Density-matrix bounds for chlorotrifluoromethane (CClF₃) as the C–F1 bond stretches, (8e, 8o)

The model geometry is C3v, with these bond lengths in Å: each C–F 1.32; C–Cl 1.77. Angle: F1–C–F2 108°. From there C–F1 is set to r = 1.1, 1.32, 1.6, 1.9, 2.2 and 2.6 Å, the pieces moving rigidly. At each point H is the Coulomb Hamiltonian of 8 electrons in the 8 natural orbitals of a ¹A′ CASSCF/6-31G solution, with 21 inner orbitals (14 a′, 7 a″) kept full. This finite model is defined by its integrals in double precision, and its lower bounds say nothing about the continuum.

Orbitals at 1.32 Å (Cs labels; main atomic weights):
1 (a′): σ(C–F); F 2p 64%, C 2s 31%
2 (a′): σ(C–F1); F1 2p 48%, C 2p 26%
3 (a″): σ(C–F2, C–F3); F2/F3 2p 72%, C 2p 26%
4 (a′): σ(C–Cl); Cl 3p 55%, C 2p 33%
5 (a′): σ*(C–Cl); C 2s 39%, Cl 3p 32%
6 (a′): σ*(C–F, C–Cl); C 2p 40%, F 2p 22%, C 2s 13%, non-valence 10%
7 (a′): σ*(C–F1); C 2p 53%, F1 2p 15%, non-valence 13%
8 (a″): σ*(C–F2, C–F3); C 2p 53%, F2/F3 2p 24%, non-valence 13%

E(r) is H's lowest singlet eigenvalue, in millihartree (mEh) from −795.510 hartree. The correlation energy will mean its depth below the restricted Hartree–Fock solution of H that is reached from Φ, the closed-shell determinant of these orbitals with most weight in that state. How do the lower bounds hold up along this path, and do MP2 or coupled cluster fall below them?

Energy bounds are rounded outwards (lower ones down, upper ones up), and MP2, CCSD and CCSD(T) energies towards E. The bounds' gaps, and the percentages that follow, come from the printed numbers.

⟨H⟩ is linear in the one- and two-electron density matrices (the moments), so its minimum under conditions that every state obeys is a lower bound, here certified in interval arithmetic. The minimizing moments are called the optimum. With annihilators a, occupations n = a†a and their total N, ⟨B†B⟩ ≥ 0 for any linear combination B of monomials aa (D), a†a† (Q) or a†a (G). For aaa (T1) or a†aa (T2), the three-electron terms cancel in ⟨B†B + BB†⟩ ≥ 0. The moments are spin-invariant, and obey the sum rules ⟨X(N − 8)⟩ = ⟨XS_z⟩ = 0 for X = 1 or a†a.

Full CI gives the trial state Ψ (¹A′), which is numerically exact, so the gaps below are the lower bounds' own slack.
r | natural occupations | weight of Φ | correlation energy | E ≤
1.1 Å | 1.99 1.98 1.97 1.97 0.03 0.02 0.02 0.01 | 0.96 | 93.2 | −4.439
1.32 Å | 1.98 1.97 1.97 1.97 0.04 0.03 0.02 0.02 | 0.95 | 107 | −107.127
1.6 Å | 1.98 1.97 1.96 1.93 0.07 0.03 0.03 0.02 | 0.93 | 125 | −92.350
1.9 Å | 1.98 1.97 1.96 1.84 0.16 0.03 0.03 0.02 | 0.88 | 150 | −43.727
2.2 Å | 1.98 1.97 1.96 1.67 0.33 0.03 0.03 0.02 | 0.80 | 186 | −6.030
2.6 Å | 1.98 1.97 1.97 1.39 0.61 0.03 0.02 0.02 | 0.67 | 245 | 17.879

Lower bounds, with each gap as a share of the correlation energy:
r | DQ | DQG | DQG+T1 | DQG+T1+T2
1.1 Å | −238 (251%) | −18.52 (15%) | −7.16 (2.9%) | −4.601 (0.17%)
1.32 Å | −407 (280%) | −124.16 (16%) | −110.49 (3.1%) | −107.377 (0.23%)
1.6 Å | −424 (265%) | −110.85 (15%) | −96.45 (3.3%) | −92.704 (0.28%)
1.9 Å | −374 (220%) | −63.08 (13%) | −48.48 (3.2%) | −44.153 (0.28%)
2.2 Å | −341 (180%) | −25.86 (11%) | −11.15 (2.8%) | −6.473 (0.24%)
2.6 Å | −333 (143%) | −1.76 (8.0%) | 12.89 (2.0%) | 17.460 (0.17%)
mean seconds | 0.1 | 0.2 | 0.6 | 4.2

Next is the DQG optimum, uncertified. An eigenvalue is the least value of a condition's mean square over B with coefficients of norm 1 (– if above −10⁻⁵).
r | DQG gap | largest difference from Ψ's occupations | T1 eigenvalue | T2 eigenvalue | gap closed by T1
1.1 Å | 14.081 | 0.0043 | −0.0071 | −0.011 | 81%
1.32 Å | 17.033 | 0.0081 | −0.010 | −0.017 | 80%
1.6 Å | 18.50 | 0.0084 | −0.012 | −0.019 | 78%
1.9 Å | 19.353 | 0.0087 | −0.012 | −0.019 | 75%
2.2 Å | 19.83 | 0.0090 | −0.012 | −0.021 | 74%
2.6 Å | 19.639 | 0.0090 | −0.013 | −0.021 | 75%

At 1.32 Å, Ψ has the leading weights |22220000⟩ 0.947, |22202000⟩ 0.0082, |22201100⟩ 0.0039 (digits are occupations of that point's natural orbitals, in order). The DQG optimum violates T2, for example on orbitals 1 [σ(C–F)], 4 [σ(C–Cl)] and 5 [σ*(C–Cl)]. Take B₁ = a†₅↓a₄↑a₁↑, B₂ = a†₄↓a₅↑a₁↑ and B₃ = a†₁↓a₅↑a₄↑ (braces are anticommutators).
rounded mean of | Ψ | DQG
{B₁†, B₁} = n₁↑n₄↑(1−n₅↓) + (1−n₁↑)(1−n₄↑)n₅↓ = n₅↓ + n₁↑n₄↑ − n₁↑n₅↓ − n₄↑n₅↓ | 0.9686 | 0.9764
{B₂†, B₂} = n₁↑(1−n₄↓)n₅↑ + (1−n₁↑)n₄↓(1−n₅↑) | 0.0171 | 0.0132
{B₃†, B₃} = (1−n₁↓)n₄↑n₅↑ + n₁↓(1−n₄↑)(1−n₅↑) | 0.0064 | 0.0018
{B₁†, B₂} = −[n₁↑ + (1−n₁↑)]a†₄↑a†₄↓a₅↓a₅↑ = −a†₄↑a†₄↓a₅↓a₅↑ | 0.0908 | 0.1030
{B₁†, B₃} = [n₄↑ + (1−n₄↑)]a†₁↑a†₁↓a₅↓a₅↑ = a†₁↑a†₁↓a₅↓a₅↑ | −0.0198 | 0.0028
{B₂†, B₃} = −[n₅↑ + (1−n₅↑)]a†₁↑a†₁↓a₄↓a₄↑ = −a†₁↑a†₁↓a₄↓a₄↑ | −0.0019 | −0.0046
For B = B₁ − 7B₂ − 7B₃, the last column gives ⟨B†B + BB†⟩ = 0.9764 + 49×0.0132 + 49×0.0018 − 14×0.1030 − 14×0.0028 − 98×0.0046 = −0.2206, against 0.9399 in Ψ. Alone, this 3×3 block gives E ≥ −123.98, closing 1.1% of the gap.

That optimum also violates T1, for example on orbitals 1 [σ(C–F)], 2 [σ(C–F1)], 5 [σ*(C–Cl)], 6 [σ*(C–F, C–Cl)] and 7 [σ*(C–F1)]. Take B₁ = a₆↑a₅↑a₂↑ and B₂ = a₇↑a₆↑a₁↑.
rounded mean of | Ψ | DQG
{B₁†, B₁} = n₂↑n₅↑n₆↑ + (1−n₂↑)(1−n₅↑)(1−n₆↑) = 1 − n₂↑ − n₅↑ − n₆↑ + n₂↑n₅↑ + n₂↑n₆↑ + n₅↑n₆↑ | 0.0091 | 0.0099
{B₂†, B₂} = n₁↑n₆↑n₇↑ + (1−n₁↑)(1−n₆↑)(1−n₇↑) | 0.0048 | 0.0004
{B₁†, B₂} = −[n₆↑ + (1−n₆↑)]a†₂↑a†₅↑a₇↑a₁↑ = −a†₂↑a†₅↑a₇↑a₁↑ | −0.0042 | −0.0047
In the last column the cross term's size exceeds the Cauchy–Schwarz limit √(0.0099×0.0004) = 0.0020. For B = B₁ + 2B₂, ⟨B†B + BB†⟩ = 0.0099 + 4×0.0004 − 4×0.0047 = −0.0073, against 0.0115 in Ψ. Alone, this 2×2 block gives E ≥ −124.10, closing 0.4% of the gap.

At 2.2 Å, where the DQG gap is largest in mEh, Ψ has the leading weights |22220000⟩ 0.799, |22202000⟩ 0.157, |22020200⟩ 0.0076. The DQG optimum violates T1, for example on orbitals 1 [σ(C–F2, C–F3)], 5 [σ*(C–F1)], 6 [σ*(C–Cl)] and 8 [σ*(C–F2, C–F3)]. Take B₁ = a₈↓a₅↑a₁↑ and B₂ = a₈↓a₆↑a₁↑.
rounded mean of | Ψ | DQG
{B₁†, B₁} = n₁↑n₅↑n₈↓ + (1−n₁↑)(1−n₅↑)(1−n₈↓) = 1 − n₁↑ − n₅↑ − n₈↓ + n₁↑n₅↑ + n₁↑n₈↓ + n₅↑n₈↓ | 0.0074 | 0.0028
{B₂†, B₂} = n₁↑n₆↑n₈↓ + (1−n₁↑)(1−n₆↑)(1−n₈↓) | 0.0060 | 0.0005
{B₁†, B₂} = [n₁↑n₈↓ − (1−n₁↑)(1−n₈↓)]a†₅↑a₆↑ = −(1 − n₁↑ − n₈↓)a†₅↑a₆↑ | −0.0001 | 0.0045
In the last column the cross term's size exceeds the Cauchy–Schwarz limit √(0.0028×0.0005) = 0.0012. For B = B₁ − B₂, ⟨B†B + BB†⟩ = 0.0028 + 0.0005 − 2×0.0045 = −0.0057, against 0.0136 in Ψ. Alone, this 2×2 block gives E ≥ −25.78, closing 0.4% of the gap.

That optimum also violates T2, for example on orbitals 1, 2 [σ(C–F2, C–F3)], 5 [σ*(C–F1)] and 6 [σ*(C–Cl)]. Take B₁ = a†₂↓a₅↓a₁↑ and B₂ = a†₂↓a₆↓a₁↑.
rounded mean of | Ψ | DQG
{B₁†, B₁} = n₁↑(1−n₂↓)n₅↓ + (1−n₁↑)n₂↓(1−n₅↓) = n₂↓ − n₁↑n₂↓ + n₁↑n₅↓ − n₂↓n₅↓ | 0.0069 | 0.0025
{B₂†, B₂} = n₁↑(1−n₂↓)n₆↓ + (1−n₁↑)n₂↓(1−n₆↓) | 0.0056 | −0.0007
{B₁†, B₂} = [n₁↑(1−n₂↓) − (1−n₁↑)n₂↓]a†₅↓a₆↓ = (n₁↑ − n₂↓)a†₅↓a₆↓ | 0.0004 | 0.0040
The last column's −0.0007 for B₂ is already impossible, and the cross term makes it worse. For B = B₁ − B₂, ⟨B†B + BB†⟩ = 0.0025 − 0.0007 − 2×0.0040 = −0.0062, against 0.0117 in Ψ. Alone, this 2×2 block gives E ≥ −25.82, closing 0.2% of the gap.

At 2.6 Å, Ψ has the leading weights |22220000⟩ 0.667, |22202000⟩ 0.291, |22020200⟩ 0.0057. The DQG optimum violates T1, for example on orbitals 1 [σ(C–F2, C–F3)], 5 [σ*(C–F1)], 6 [σ*(C–Cl)] and 8 [σ*(C–F2, C–F3)]. Take B₁ = a₈↓a₅↑a₁↑ and B₂ = a₈↓a₆↑a₁↑.
rounded mean of | Ψ | DQG
{B₁†, B₁} = n₁↑n₅↑n₈↓ + (1−n₁↑)(1−n₅↑)(1−n₈↓) = 1 − n₁↑ − n₅↑ − n₈↓ + n₁↑n₅↑ + n₁↑n₈↓ + n₅↑n₈↓ | 0.0073 | 0.0031
{B₂†, B₂} = n₁↑n₆↑n₈↓ + (1−n₁↑)(1−n₆↑)(1−n₈↓) | 0.0056 | −0.0001
{B₁†, B₂} = [n₁↑n₈↓ − (1−n₁↑)(1−n₈↓)]a†₅↑a₆↑ = −(1 − n₁↑ − n₈↓)a†₅↑a₆↑ | 0.0001 | −0.0044
The last column's −0.0001 for B₂ is already impossible, and the cross term makes it worse. For B = B₁ + B₂, ⟨B†B + BB†⟩ = 0.0031 − 0.0001 − 2×0.0044 = −0.0058, against 0.0131 in Ψ. Alone, this 2×2 block, the better of two tried, gives E ≥ −1.68, closing 0.4% of the gap.

MP2, CCSD (iterated from the CISD amplitudes) and CCSD(T) are floating-point values for the same H, on the restricted Hartree–Fock solution that Φ relaxes to. A value below a lower bound is marked with the first rung that shows it. A ? means that the printed bounds do not decide. Unmarked values lie above E.
r | HOMO–LUMO gap (hartree) | MP2 | CCSD | CCSD(T)
1.1 Å | 0.96 | 19.2 | −3.95 | −4.346
1.32 Å | 0.95 | −79.7 | −106.42 | −106.992
1.6 Å | 0.88 | −57.9 | −91.18 | −92.14
1.9 Å | 0.65 | 3.0 | −41.80 | −43.48
2.2 Å | 0.48 | 58.2 | −3.1 | −6.092 ?
2.6 Å | 0.33 | 104.2 | 22.1 | 16.00 < DQG+T1+T2
CCSD(T) is below this H's exact energy at 2.6 Å, by at least 17.460 − 16.00 = 1.46 mEh (0.60% of the correlation energy).

One point's lower bound and another's upper bound enclose E(2.6 Å) − E(1.32 Å), which the trial energies put at 125.006.
conditions | at least | at most | width over that
DQG | −1.76 − (−107.127) = 105.367 | 17.879 − (−124.16) = 142.039 | 29%
DQG+T1 | 12.89 − (−107.127) = 120.017 | 17.879 − (−110.49) = 128.369 | 6.7%
DQG+T1+T2 | 17.460 − (−107.127) = 124.587 | 17.879 − (−107.377) = 125.256 | 0.54%
DQG+T1 proves that 1.32 Å is the lowest of these points in this orbital space, whereas DQG cannot rule out 1.6 Å.